A lower bound worked in full for triplet formylcarbene (HCCHO), (4e, 4o)

The model geometry, chosen for the triplet, is planar Cs, with these bond lengths in Å: C1–C2 1.42; C2–O 1.22; C1–H1 1.09; C2–H2 1.12. Angles: O–C2–C1 126°, H2–C2–C1 114°, H1–C1–C2 133°. Dihedral: O–C2–C1–H1 180°. H is the Coulomb Hamiltonian of 4 electrons in the 4 natural orbitals of a ³A″ CASSCF/def2-SVP solution, with 9 inner orbitals (9 a′) kept full.

Orbitals (Cs labels; main atomic weights):
1 (a″): π(C2–O); O 2p 53%, C2 2p 41%
2 (a″): π on C1; C1 2p 79%, O 2p 18%
3 (a′): on C1; C1 2p 79%, C1 2s 15%
4 (a″): π*(C1–C2, C2–O); C2 2p 56%, O 2p 28%

With E_pq = Σ_σ a†_pσ a_qσ, and leaving out the constant energy of the nuclei and inner orbitals, H = Σ h_pq E_pq + ½ Σ (pq|rs)(E_pq E_rs − δ_qr E_ps). The integrals below, rounded to whole millihartrees (mEh), define this finite model, whose lower bounds say nothing about the continuum. Those not related to them by permutation symmetry are zero.
h₁₁ = −1622, h₂₂ = −1427, h₃₃ = −1442, h₄₄ = −1188, h₁₂ = 5, h₁₄ = −24, h₂₄ = −44
(11|11) = 519, (22|22) = 468, (33|33) = 599, (44|44) = 515, (11|22) = 333, (11|33) = 266, (11|44) = 501, (22|33) = 454, (22|44) = 357, (33|44) = 301
(12|12) = 77, (13|13) = 3, (14|14) = 138, (23|23) = 32, (24|24) = 83, (34|34) = 8
(11|12) = 83, (11|14) = 42, (11|24) = 95, (12|14) = 66, (12|22) = −44, (12|24) = 70, (12|33) = −73, (12|44) = 56, (13|23) = −8, (13|34) = 3, (14|22) = 20, (14|24) = 41, (14|33) = −8, (14|44) = 16, (22|24) = −54, (23|34) = −15, (24|33) = −89, (24|44) = 76

Enclose its lowest triplet energy E by a trial state and a certificate short enough to check.

Energy bounds are rounded outwards (lower ones down, upper ones up), and floors on eigenvalues and the certificate's constant are rounded down. Gaps come from the printed energies.

The determinant Φ with occupations |2110⟩ and parallel open spins has E₀ = 2h₁₁ + h₂₂ + h₃₃ + (11|11) + 2(11|22) + 2(11|33) + (22|33) − (12|12) − (13|13) − (23|23) = −4054. These orthogonal functions have its spin:
E₄₁²Φ/2, with coupling to Φ (14|14) = 138, lies −2h₁₁ + 2h₄₄ − (11|11) + (44|44) − 2(11|22) − 2(11|33) + 2(22|44) + 2(33|44) + (12|12) + (13|13) − (24|24) − (34|34) = 971 above it
E₂₁E₄₂Φ, with squared norm 2 and coupling to Φ −h₁₄ − (11|14) + 2(12|24) + (13|34) − (14|22) − (14|33) = 113
E₂₁E₄₁Φ, with coupling to Φ (12|14) = 66
E₄₃E₃₁Φ, with squared norm 2 and coupling to Φ h₁₄ + (11|14) + (13|34) + (14|22) + (14|33) = 33
E₄₁E₄₂Φ, with coupling to Φ (14|24) = 41
On Φ and these, H − E₀ has the lower triangle [0; 138, 971; 113, −74, 1056; 66, −111, 145, 838; 33, −72, −84, 49, 780; 41, −11, 104, −70, 2, 850]. The coefficients 1, −0.16, −0.1, −0.08, −0.06, −0.04 give E ≤ −4054 − 44.168/1.0608 ≤ −4095.63. Full CI, which is numerically exact, gives E ≤ −4097.353, so the correlation energy E₀ − E is 43.353 mEh.

On 4 electrons, H is a sum over pairs of K = (h + h′)/3 + v, where h and h′ act on the pair's two electrons and v is their repulsion. A triplet has on average 2 singlet and 4 triplet pairs. Each costs at least K's lowest eigenvalue for its spin (the D condition). The normalized pair 11 has 2×(−1622)/3 + 519 = −562.3, and 12 has (−1622 − 1427)/3 + 333 ± 77. Here are K's blocks, as rounded lower triangles, each with a floor on its eigenvalues that was proved by exact elimination.
Singlet 11, 12, 14, 22, 24, 33, 44: [−562.3; 119.7, −606.3; 48.1, 146.3, −297.7; 77.0, −59.9, 99.0, −483.3; 93.3, 82.0, 98.7, −97.1, −431.7; 3.0, −11.3, 4.2, 32.0, −21.2, −362.3; 138.0, 58.0, 11.3, 83.0, 86.7, 8.0, −277.0] ≥ −779.6
Singlet 13, 23, 34: [−752.3; −79.3, −470.3; −13.0, −118.7, −567.7] ≥ −783.4
Triplet 12, 14, 24: [−760.3; 14.3, −573.7; 58.0, 16.7, −597.7] ≥ −779.3
Triplet 13, 23, 34: [−758.3; −63.3, −534.3; 19.0, 88.7, −583.7] ≥ −784.6
So E ≥ −2×783.4 − 4×784.6 = −4705.2, a gap of 1402% of the correlation energy.

Holes give the Q condition. The full shell has the Fock elements F₁₁ = −1622 + 519 + 2×333 − 77 + 2×266 − 3 + 2×501 − 138 = 879, F₂₂ = −1427 + 468 + 2×333 − 77 + 2×454 − 32 + 2×357 − 83 = 1137, F₃₃ = −1442 + 599 + 2×266 − 3 + 2×454 − 32 + 2×301 − 8 = 1156, F₄₄ = −1188 + 515 + 2×501 − 138 + 2×357 − 83 + 2×301 − 8 = 1416, F₁₂ = −23, F₁₄ = −15 and F₂₄ = −61, and the energy tr(h + F) = −1091. Its 4 holes have −F for h and the same repulsion, and form 2 singlet and 4 triplet pairs.
Singlet 11, 12, 14, 22, 24, 33, 44: [−67.0; 128.2, −262.0; 66.5, 181.3, −126.0; 77.0, −51.4, 99.0, −290.0; 93.3, 95.0, 104.7, −47.6, −411.0; 3.0, −11.3, 4.2, 32.0, −21.2, −171.7; 138.0, 58.0, 29.7, 83.0, 136.2, 8.0, −429.0] ≥ −602.1
Singlet 13, 23, 34: [−409.3; −73.3, −278.3; 0, −83.7, −548.3] ≥ −574.9
Triplet 12, 14, 24: [−416.0; 49.3, −402.0; 45.0, 22.7, −577.0] ≥ −589.3
Triplet 13, 23, 34: [−415.3; −57.3, −342.3; 6.0, 53.7, −564.3] ≥ −579.0
So E ≥ −1091 − 2×602.1 − 4×589.3 = −4652.4, a gap of 1280%.

Subtracting squares first does better. Let γ_pq = ⟨E_pq⟩ and Γ_pq,rs = Σ_στ ⟨a†_pσ a†_qτ a_sτ a_rσ⟩ = Γ_qp,sr = Γ_rs,pq in a real state, so that ⟨H⟩ = Σ h_pq γ_pq + ½ Σ (pr|qs) Γ_pq,rs. ‖B‖² is ⟨B†B⟩ summed over any spin components, and P†_pq = a†_p↑a†_q↓ + a†_q↑a†_p↓ (one term if p = q).
s₁ = ‖P†₁₁ + 0.4P†₁₂ + 0.22P†₄₄ + 0.19P†₂₄‖² = 1.4406 − 1.16γ₁₁ − 0.1961γ₂₂ − 0.0845γ₄₄ − 0.8γ₁₂ − 0.152γ₁₄ − 0.0836γ₂₄ + 0.5Γ₁₁,₁₁ + 0.16Γ₁₂,₁₂ + 0.16Γ₁₂,₂₁ + 0.0361Γ₂₄,₂₄ + 0.0361Γ₂₄,₄₂ + 0.0242Γ₄₄,₄₄ + 0.8Γ₁₁,₁₂ + 0.38Γ₁₁,₂₄ + 0.22Γ₁₁,₄₄ + 0.152Γ₁₂,₂₄ + 0.152Γ₁₂,₄₂ + 0.176Γ₁₂,₄₄ + 0.0836Γ₂₄,₄₄
s₂ = ‖P†₁₄ + 0.88P†₁₂ + 0.25P†₂₄ + 0.01P†₁₁‖² = 3.6739 − 1.7745γ₁₁ − 0.8369γ₂₂ − 1.0625γ₄₄ − 0.5176γ₁₂ − 0.46γ₁₄ − 1.76γ₂₄ + 0.00005Γ₁₁,₁₁ + 0.7744Γ₁₂,₁₂ + 0.7744Γ₁₂,₂₁ + Γ₁₄,₁₄ + Γ₁₄,₄₁ + 0.0625Γ₂₄,₂₄ + 0.0625Γ₂₄,₄₂ + 0.0176Γ₁₁,₁₂ + 0.02Γ₁₁,₁₄ + 0.005Γ₁₁,₂₄ + 1.76Γ₁₂,₁₄ + 0.44Γ₁₂,₂₄ + 1.76Γ₁₂,₄₁ + 0.44Γ₁₂,₄₂ + 0.5Γ₁₄,₂₄ + 0.5Γ₁₄,₄₂
s₃ = ‖−0.64E₃₃ − 0.36E₂₂ + 0.17E₂₄ + 1‖² = 1 − 0.5904γ₂₂ − 0.8704γ₃₃ + 0.0289γ₄₄ + 0.2176γ₂₄ + 0.1296Γ₂₂,₂₂ + 0.4608Γ₂₃,₂₃ + 0.0289Γ₂₄,₄₂ + 0.4096Γ₃₃,₃₃ − 0.1224Γ₂₂,₂₄ − 0.2176Γ₂₃,₄₃
s₄ = ‖E₂₄ − 0.63E₃₃ + 0.31E₁₁ + 0.26E₂₁‖² = 0.1637γ₁₁ + 0.3969γ₃₃ + γ₄₄ + 0.52γ₁₄ + 0.0961Γ₁₁,₁₁ + 0.0676Γ₁₂,₂₁ − 0.3906Γ₁₃,₁₃ + Γ₂₄,₄₂ + 0.3969Γ₃₃,₃₃ + 0.1612Γ₁₁,₁₂ + 0.62Γ₁₂,₁₄ + 0.52Γ₁₂,₂₄ − 0.3276Γ₁₃,₂₃ − 1.26Γ₂₃,₄₃
s₅ = ‖P†₂₂ + 0.81P†₁₁ + 0.81P†₁₄ + 0.17P†₄₄‖² = 2.9972 − 1.3122γ₁₁ − γ₂₂ − 0.685γ₄₄ − 1.5876γ₁₄ + 0.32805Γ₁₁,₁₁ + 0.6561Γ₁₄,₁₄ + 0.6561Γ₁₄,₄₁ + 0.5Γ₂₂,₂₂ + 0.01445Γ₄₄,₄₄ + 1.3122Γ₁₁,₁₄ + 0.81Γ₁₁,₂₂ + 0.1377Γ₁₁,₄₄ + 1.62Γ₁₄,₂₂ + 0.2754Γ₁₄,₄₄ + 0.17Γ₂₂,₄₄
s₆ = ‖P†₁₃ − 0.21P†₂₃‖² = 2.0882 − γ₁₁ − 0.0441γ₂₂ − 1.0441γ₃₃ + 0.42γ₁₂ + Γ₁₃,₁₃ + Γ₁₃,₃₁ + 0.0441Γ₂₃,₂₃ + 0.0441Γ₂₃,₃₂ − 0.42Γ₁₃,₂₃ − 0.42Γ₁₃,₃₂
s₇ = ‖E₃₃ − 0.77E₁₂ − 0.21E₄₂ − 0.98‖² = 0.9604 + 0.637γ₂₂ − 0.96γ₃₃ + 1.5092γ₁₂ + 0.4116γ₂₄ + 0.5929Γ₁₂,₂₁ + 0.0441Γ₂₄,₄₂ + Γ₃₃,₃₃ + 0.3234Γ₁₂,₂₄ − 1.54Γ₁₃,₂₃ − 0.42Γ₂₃,₄₃
s₈ = ‖E₃₄ + 0.71E₃₂ − 0.36E₁₃ + 0.02E₃₁‖² = 0.0004γ₁₁ + 0.5041γ₂₂ + 0.1296γ₃₃ + γ₄₄ + 0.0284γ₁₂ + 0.04γ₁₄ + 1.42γ₂₄ + 0.13Γ₁₃,₃₁ + 0.5041Γ₂₃,₃₂ + Γ₃₄,₄₃ − 0.0144Γ₁₁,₃₃ − 0.5112Γ₁₂,₃₃ + 0.0284Γ₁₃,₃₂ + 0.04Γ₁₃,₃₄ − 0.72Γ₁₄,₃₃ + 1.42Γ₂₃,₃₄
s₉ = ‖E₁₄ + 0.44E₃₃ − 0.43E₂₂ + 0.21E₄₁‖² = 0.0441γ₁₁ + 0.1849γ₂₂ + 0.1936γ₃₃ + γ₄₄ + 1.0441Γ₁₄,₄₁ + 0.1849Γ₂₂,₂₂ − 0.3784Γ₂₃,₂₃ + 0.1936Γ₃₃,₃₃ + 0.42Γ₁₁,₄₄ − 1.0406Γ₁₂,₄₂ + 1.0648Γ₁₃,₄₃
s₁₀ = ‖E₁₃ + 0.21E₃₂ + 0.21E₃₄ + 0.07E₃₁‖² = 0.0049γ₁₁ + 0.0441γ₂₂ + γ₃₃ + 0.0441γ₄₄ + 0.0294γ₁₂ + 0.0294γ₁₄ + 0.0882γ₂₄ + 1.0049Γ₁₃,₃₁ + 0.0441Γ₂₃,₃₂ + 0.0441Γ₃₄,₄₃ + 0.14Γ₁₁,₃₃ + 0.42Γ₁₂,₃₃ + 0.0294Γ₁₃,₃₂ + 0.0294Γ₁₃,₃₄ + 0.42Γ₁₄,₃₃ + 0.0882Γ₂₃,₃₄

In ⟨H⟩ − 267.6s₁ − 66s₂ − 289.9s₃ − 41s₄ − 78.9s₅ − 26.8s₆ − 32s₇ − 28s₈ − 20s₉ − 16s₁₀, these coefficients change:
constant: −1.4406×267.6 − 3.6739×66 − 289.9 − 2.9972×78.9 − 2.0882×26.8 − 0.9604×32 ≥ −1241.06
γ₁₁: −1622 + 1.16×267.6 + 1.7745×66 − 0.1637×41 + 1.3122×78.9 + 26.8 − 0.0004×28 − 0.0441×20 − 0.0049×16 ≈ −1071.82
γ₂₂: −1427 + 0.1961×267.6 + 0.8369×66 + 0.5904×289.9 + 78.9 + 0.0441×26.8 − 0.637×32 − 0.5041×28 − 0.1849×20 − 0.0441×16 ≈ −1106.95
γ₃₃: −1442 + 0.8704×289.9 − 0.3969×41 + 1.0441×26.8 + 0.96×32 − 0.1296×28 − 0.1936×20 − 16 ≈ −1170.74
γ₄₄: −1188 + 0.0845×267.6 + 1.0625×66 − 0.0289×289.9 − 41 + 0.685×78.9 − 28 − 20 − 0.0441×16 ≈ −1139.3
γ₁₂: 10 + 0.8×267.6 + 0.5176×66 − 0.42×26.8 − 1.5092×32 − 0.0284×28 − 0.0294×16 ≈ 197.43
γ₁₄: −48 + 0.152×267.6 + 0.46×66 − 0.52×41 + 1.5876×78.9 − 0.04×28 − 0.0294×16 ≈ 125.39
γ₂₄: −88 + 0.0836×267.6 + 1.76×66 − 0.2176×289.9 − 0.4116×32 − 1.42×28 − 0.0882×16 ≈ −66.89
Γ₁₁,₁₁: 259.5 − 0.5×267.6 − 0.00005×66 − 0.0961×41 − 0.32805×78.9 ≈ 95.87
Γ₁₂,₁₂: 333 − 0.16×267.6 − 0.7744×66 ≈ 239.07
Γ₁₂,₂₁: 77 − 0.16×267.6 − 0.7744×66 − 0.0676×41 − 0.5929×32 ≈ −38.67
Γ₁₃,₁₃: 266 + 0.3906×41 − 26.8 ≈ 255.21
Γ₁₃,₃₁: 3 − 26.8 − 0.13×28 − 1.0049×16 ≈ −43.52
Γ₁₄,₁₄: 501 − 66 − 0.6561×78.9 ≈ 383.23
Γ₁₄,₄₁: 138 − 66 − 0.6561×78.9 − 1.0441×20 ≈ −0.65
Γ₂₂,₂₂: 234 − 0.1296×289.9 − 0.5×78.9 − 0.1849×20 ≈ 153.28
Γ₂₃,₂₃: 454 − 0.4608×289.9 − 0.0441×26.8 + 0.3784×20 ≈ 326.8
Γ₂₃,₃₂: 32 − 0.0441×26.8 − 0.5041×28 − 0.0441×16 ≈ 16
Γ₂₄,₂₄: 357 − 0.0361×267.6 − 0.0625×66 ≈ 343.21
Γ₂₄,₄₂: 83 − 0.0361×267.6 − 0.0625×66 − 0.0289×289.9 − 41 − 0.0441×32 ≈ 18.43
Γ₃₃,₃₃: 299.5 − 0.4096×289.9 − 0.3969×41 − 32 − 0.1936×20 ≈ 128.61
Γ₃₄,₄₃: 8 − 28 − 0.0441×16 ≈ −20.71
Γ₄₄,₄₄: 257.5 − 0.0242×267.6 − 0.01445×78.9 ≈ 249.88
Γ₁₁,₁₂: 166 − 0.8×267.6 − 0.0176×66 − 0.1612×41 ≈ −55.85
Γ₁₁,₁₄: 84 − 0.02×66 − 1.3122×78.9 ≈ −20.85
Γ₁₁,₂₂: 77 − 0.81×78.9 ≈ 13.09
Γ₁₁,₂₄: 132 − 0.38×267.6 − 0.005×66 ≈ 29.98
Γ₁₁,₃₃: 3 + 0.0144×28 − 0.14×16 ≈ 1.16
Γ₁₁,₄₄: 138 − 0.22×267.6 − 0.1377×78.9 − 0.42×20 ≈ 59.86
Γ₁₂,₁₄: 190 − 1.76×66 − 0.62×41 = 48.42
Γ₁₂,₂₄: 140 − 0.152×267.6 − 0.44×66 − 0.52×41 − 0.3234×32 ≈ 38.62
Γ₁₂,₃₃: −16 + 0.5112×28 − 0.42×16 ≈ −8.41
Γ₁₂,₄₁: 132 − 1.76×66 = 15.84
Γ₁₂,₄₂: 40 − 0.152×267.6 − 0.44×66 + 1.0406×20 ≈ −8.9
Γ₁₂,₄₄: 82 − 0.176×267.6 ≈ 34.9
Γ₁₃,₂₃: −146 + 0.3276×41 + 0.42×26.8 + 1.54×32 ≈ −72.03
Γ₁₃,₃₂: −16 + 0.42×26.8 − 0.0284×28 − 0.0294×16 ≈ −6.01
Γ₁₃,₃₄: 6 − 0.04×28 − 0.0294×16 ≈ 4.41
Γ₁₃,₄₃: −16 − 1.0648×20 ≈ −37.3
Γ₁₄,₂₂: 140 − 1.62×78.9 ≈ 12.18
Γ₁₄,₂₄: 112 − 0.5×66 = 79
Γ₁₄,₃₃: 6 + 0.72×28 − 0.42×16 = 19.44
Γ₁₄,₄₂: 82 − 0.5×66 = 49
Γ₁₄,₄₄: 32 − 0.2754×78.9 ≈ 10.27
Γ₂₂,₂₄: −108 + 0.1224×289.9 ≈ −72.52
Γ₂₂,₄₄: 83 − 0.17×78.9 ≈ 69.59
Γ₂₃,₃₄: −30 − 1.42×28 − 0.0882×16 ≈ −71.17
Γ₂₃,₄₃: −178 + 0.2176×289.9 + 1.26×41 + 0.42×32 ≈ −49.82
Γ₂₄,₄₄: 152 − 0.0836×267.6 ≈ 129.63
Sharing each, unrounded, among its equal moments gives new integrals, and a new K.
Singlet 11, 12, 14, 22, 24, 33, 44: [−522.80; 7.04, −525.85; 14.81, 20.98, −354.45; 13.09, −15.69, 8.61, −431.41; 21.20, 35.75, 96.90, −67.04, −387.11; 1.16, −5.94, 13.75, 32.00, −21.21, −523.27; 59.86, 24.68, 36.82, 69.59, 75.89, 8.00, −259.77] ≥ −536.35
Singlet 13, 23, 34: [−535.82; −6.12, −416.43; 4.45, −71.64, −489.72] ≥ −536.31
Triplet 12, 14, 24: [−448.51; 5.14, −353.16; 2.86, 47.90, −423.96] ≥ −448.88
Triplet 13, 23, 34: [−448.79; −0.11, −448.43; −0.04, 0.47, −448.31] ≥ −448.89
So E ≥ −1241.06 − 2×536.35 − 4×448.89 = −4109.32, a gap of 28%, and with the short trial state −4109.32 ≤ E ≤ −4095.63.

What each square buys, with the weights optimized afresh each time:
square | E ≥ with those up to it | E ≥ with all but it
s₁ | −4417 | −4315
s₂ | −4362 | −4194.4
s₃ | −4287.1 | −4251.8
s₄ | −4220.7 | −4158.8
s₅ | −4211.6 | −4205.0
s₆ | −4172.5 | −4131.9
s₇ | −4147.0 | −4156.9
s₈ | −4132.2 | −4144.7
s₉ | −4121.4 | −4132.1
s₁₀ | −4108.6 | −4121.4

A semidefinite program over all squares of aa, a†a† and a†a (DQG) certifies −4099.95 (a gap of 6.0%, in 0.04 s). Adding T1 and T2′, the sums of two squares of cubic operators whose three-electron terms cancel, gives −4097.354 (exact but for rounding).